Barta's rule for the Hubbard model on a triangle with a tail

The bonds ⟨ij⟩ are 1–2, 1–3, 2–3, 3–4. N electrons hop with amplitude −t, and a doubly occupied site costs U. Does Barta's rule, that E₀ ≥ min Hψ/ψ for positive ψ, apply to the lowest level E₀ of the sector named? Enclose that level.
  (a) N = 6; t = 2; U = 3; Sᶻ = 0; even under the site swap (1 2) and odd under ↑ ↔ ↓
  (b) N = 6; t = 1; U = 1; Sᶻ = 0; even under the site swap (1 2) and odd under ↑ ↔ ↓
  (c) N = 6; t = 1 on 1–2 and 3 elsewhere; U = 8 on site 3 and 1 elsewhere; Sᶻ = 0; even under the site swap (1 2) and odd under ↑ ↔ ↓

Bounds are rounded outwards (lower ones down, upper ones up). Percentages come from the rounded numbers as printed.

(a) Label an empty site 0 and a full one 2, and order the creation operators by site, ↑ before ↓. A symmetry relabels them, and reordering gives a sign. The amplitudes (with their weights) are ψ₁ on 2220 (1), ψ₂ on 22↑↓ (2), ψ₃ on 2202 (1), ψ₄ on 2↑2↓ (4), ψ₅ on 2↑↓2 (4), ψ₆ on 2022 (2), ψ₇ on ↑↓22 (2). The weight w counts the configurations that share an amplitude, up to a sign. H is symmetric for the squared norm Σ wψ², and ⟨H⟩ = Σ wψ(Hψ)/Σ wψ². Now
  (Hψ)₁ = 9ψ₁ − 4ψ₂
  (Hψ)₂ = −2ψ₁ + 6ψ₂ − 2ψ₃ + 4ψ₄
  (Hψ)₃ = −4ψ₂ + 9ψ₃ − 8ψ₅
  (Hψ)₄ = 2ψ₂ + 8ψ₄ + 2ψ₅
  (Hψ)₅ = −2ψ₃ + 2ψ₄ + 8ψ₅ − 2ψ₆ + 2ψ₇
  (Hψ)₆ = −4ψ₅ + 9ψ₆ − 4ψ₇
  (Hψ)₇ = 4ψ₅ − 4ψ₆ + 6ψ₇
The rule needs every off-diagonal element of H to be negative or zero. Around ψ₆ → ψ₅ → ψ₇ → ψ₆ the elements are −4, 2, −4. An odd number are positive, and changing the signs of amplitudes keeps the elements' product. So they cannot all be made negative, and the rule does not apply.

For an upper bound, ψ = (4, 8, 9, −4, 5, 1, −3) has Hψ = (4, 6, 9, −6, 6, 1, −2) and ⟨H⟩ = (16 + 96 + 81 + 96 + 120 + 2 + 12)/(16 + 128 + 81 + 64 + 100 + 2 + 18) = 423/409 ≤ 1.0343. Yet (1, 1, 3, 2, 1, 3, 3) goes to (5, 6, 15, 20, 6, 11, 10), from which the rule would give the false E₀ ≥ 10/3.

Making every off-diagonal element negative can only lower E₀, as replacing ψ by |ψ| shows, and then the rule holds. That matrix maps (3, 6, 8, 3, 6, 6, 8) to (3, 2, 0, 0, −2, −2, 0), so E₀ ≥ −1/3 ≥ −0.3334. Completing squares keeps the signs:
  ⟨ψ|H − 1|ψ⟩ = 2(2ψ₁ − ψ₂)² + 2(2ψ₂ − ψ₃ + 2ψ₄)² + 4(−ψ₅ + 2ψ₆ − ψ₇)² + (2/3)(2ψ₅ + 3ψ₇)² + (2/3)(3ψ₃ + 2ψ₄ − 4ψ₅)² + (2/3)(5ψ₄ + 4ψ₅)² + (2/3)ψ₄² ≥ 0,
so E₀ ≥ 1.

Hence 1 ≤ E₀ ≤ 1.0343, a gap of 0.69% of the trial energy's depth below the best unsymmetrized configuration (at 6). Numerically (uncertified) E₀ ≈ 1.0236, so the lower bound has 69% of the slack.

(b) Now
  (Hψ)₁ = 3ψ₁ − 2ψ₂
  (Hψ)₂ = −ψ₁ + 2ψ₂ − ψ₃ + 2ψ₄
  (Hψ)₃ = −2ψ₂ + 3ψ₃ − 4ψ₅
  (Hψ)₄ = ψ₂ + 3ψ₄ + ψ₅
  (Hψ)₅ = −ψ₃ + ψ₄ + 3ψ₅ − ψ₆ + ψ₇
  (Hψ)₆ = −2ψ₅ + 3ψ₆ − 2ψ₇
  (Hψ)₇ = 2ψ₅ − 2ψ₆ + 2ψ₇
Around ψ₆ → ψ₅ → ψ₇ → ψ₆ the elements are −2, 1, −2, so again the rule does not apply.

For an upper bound, ψ = (4, 7, 8, −3, 4, 1, −2) has Hψ = (−2, −4, −6, 2, −2, −1, 2) and ⟨H⟩ = (−8 − 56 − 48 − 24 − 32 − 2 − 8)/(16 + 98 + 64 + 36 + 64 + 2 + 8) = −89/144 ≤ −0.6180. Yet (1, 1, 3, 2, 1, 3, 3) goes to (1, 2, 3, 8, 2, 1, 2), from which the rule would give the false E₀ ≥ 1/3.

With its off-diagonal elements made negative, H maps (3, 6, 10, 3, 7, 8, 9) to (−3, −7, −10, −4, −9, −8, −12), so E₀ ≥ −4/3 ≥ −1.3334. Better,
  ⟨ψ|H + 2/3|ψ⟩ = (1/33)(11ψ₁ − 6ψ₂)² + (1/3)(3ψ₅ − 3ψ₆ + 4ψ₇)² + (1/39)(−3ψ₅ + 13ψ₆)² + (1/33)(−6ψ₂ + 11ψ₃ − 12ψ₅)² + (4/33)(3ψ₂ + 11ψ₄ + 3ψ₅)² + (4/561)(17ψ₂ − 27ψ₅)² + (5714/7293)ψ₅² ≥ 0,
so E₀ ≥ −2/3.

Hence −0.6667 ≤ E₀ ≤ −0.6180, a gap of 1.9% of the trial energy's depth below the best unsymmetrized configuration (at 2). Numerically E₀ ≈ −0.6211, so the lower bound has 94% of the slack.

(c) Now
  (Hψ)₁ = 10ψ₁ − 6ψ₂
  (Hψ)₂ = −3ψ₁ + 2ψ₂ − 3ψ₃ + 6ψ₄
  (Hψ)₃ = −6ψ₂ + 3ψ₃ − 12ψ₅
  (Hψ)₄ = 3ψ₂ + 10ψ₄ + 3ψ₅
  (Hψ)₅ = −3ψ₃ + 3ψ₄ + 3ψ₅ − 3ψ₆ + 3ψ₇
  (Hψ)₆ = −6ψ₅ + 10ψ₆ − 2ψ₇
  (Hψ)₇ = 6ψ₅ − 2ψ₆ + 9ψ₇
Around ψ₆ → ψ₅ → ψ₇ → ψ₆ the elements are −6, 3, −2, so again the rule does not apply.

For an upper bound, ψ = (2, 6, 10, −2, 5, 2, −2) has Hψ = (−16, −36, −66, 13, −33, −6, 8) and ⟨H⟩ = (−32 − 432 − 660 − 104 − 660 − 24 − 32)/(4 + 72 + 100 + 16 + 100 + 8 + 8) = −486/77 ≤ −6.3116. Yet (1, 1, 3, 2, 1, 1, 1) goes to (4, 2, −9, 26, 0, 2, 13), from which the rule would give the false E₀ ≥ −3.

With its off-diagonal elements made negative, H maps (2, 5, 9, 2, 5, 3, 3) to (−10, −35, −63, −10, −36, −6, −9), so E₀ ≥ −36/5 = −7.2. Better,
  ⟨ψ|H + 7|ψ⟩ = (1/17)(17ψ₁ − 6ψ₂)² + (2/5)(−3ψ₂ + 5ψ₃ − 6ψ₅)² + (1/2)(3ψ₅ − ψ₆ + 8ψ₇)² + (1/134)(−21ψ₅ + 67ψ₆)² + (4/17)(3ψ₂ + 17ψ₄ + 3ψ₅)² + (6/85)(12ψ₂ − 11ψ₅)² + (8144/1139)ψ₅² ≥ 0,
so E₀ ≥ −7.

Hence −7 ≤ E₀ ≤ −6.3116, a gap of 8.3% of the trial energy's depth below the best unsymmetrized configuration (at 2). Numerically E₀ ≈ −6.3408, so the lower bound has 96% of the slack.